Two electrons in an elliptic quantum dot

Two electrons in a trap with frequencies 1 and 2.5 have the relative Hamiltonian H = p² + ¼[x² + 6.25y²] + λ/r on ℝ², in oscillator units, with λ = 2. E₁ ≤ E₂ ≤ … are its singlet levels that are odd in x and odd in y.

Bounds, including ρ, are rounded outwards (lower ones down, upper ones up). Gaps come from the printed numbers.

At λ = 0, the levels (i + ½) + 2.5(j + ½), with i odd and j odd, begin with 5.25 at (1, 1), 7.25 at (3, 1), 9.25 at (5, 1), 10.25 at (1, 3) and 11.25 at (7, 1). The tangent 2/r ≥ 3/2.23 − r²/2.23³ takes 0.3607 off each squared trap frequency, leaving modes 0.79956 and 2.42679. So E₁ ≥ 6.184 from 1.34529 + 1.5 × 0.79956 + 1.5 × 2.42679 and E₂ ≥ 7.783 from 1.34529 + 3.5 × 0.79956 + 1.5 × 2.42679.

Trial functions are rᵏ sin lθ exp(−0.4r²), with θ the angle from the x axis and |l| ≤ k ≤ D. H sends rᵏ to (l² − k²)rᵏ⁻² + λrᵏ⁻¹ + (1.6k + 1.6)rᵏ + (0.9225 − 1.3125 cos²θ)rᵏ⁺², and between l = 2, 4 and 6, cos²θ has diagonal 1/2, 1/2, 1/2 and couplings 1/4 and 1/4.

Levels rise with λ, and if Eₙ₊₁ ≥ ρ, a state with mean η < ρ and variance σ² proves Eₙ ≥ η − σ²/(ρ − η). So start from E₅ ≥ 11.25, and raise λ while the Ritz value of E₄ (D = 28) stays under that.
λ | Ritz values just below η | η − σ²/(ρ − η) | from here on
2 | 6.34, 8.15, 10.04 | 11.1968 − (3.1×10⁻⁹)/(11.25 − 11.1968) | E₄ ≥ 11.196

At λ = 2, take ρ = 11.196. On the lowest three Ritz vectors, each negative eigenvalue μ of H − ρ against (H − ρ)² gives one of Lehmann's lower bounds ρ + 1/μ, from E₃ down. E₁'s gap is relative to its Coulomb shift 1.09.
D | functions | E₃ | E₂ | E₁ | σ² for E₁ | gap | time
4 | 4 | [7.77, 12.38] | [6.28, 9.28] | ≤ 6.460 | 0.67 | – | 7 ms
6 | 9 | [7.99, 11.45] | [6.31, 8.45] | ≤ 6.356 | 0.16 | – | 9 ms
8 | 16 | [8.38, 10.53] | [6.84, 8.22] | [6.320, 6.339] | 0.027 | 1.7% | 10 ms
12 | 36 | [9.80, 10.08] | [8.1476, 8.1553] | [6.335983, 6.336069] | 0.00040 | 0.0079% | 30 ms
16 | 64 | [10.032, 10.044] | [8.15371, 8.15384] | [6.33604619, 6.33604692] | 3.5×10⁻⁶ | 6.7×10⁻⁵% | 40 ms
24 | 144 | [10.0427773, 10.0427798] | [8.153814831, 8.153814843] | [6.336046777, 6.336046778] | 1.3×10⁻¹⁰ | 9.2×10⁻⁸% | 0.098 s
For E₁ alone, ρ = 7.783 would have served too. E₁'s trial state has weights 0.7906, 0.1837, 0.0232, 0.0023, 0.0002 in l = 2, 4, 6, 8, 10, and under 0.0001 in each other l.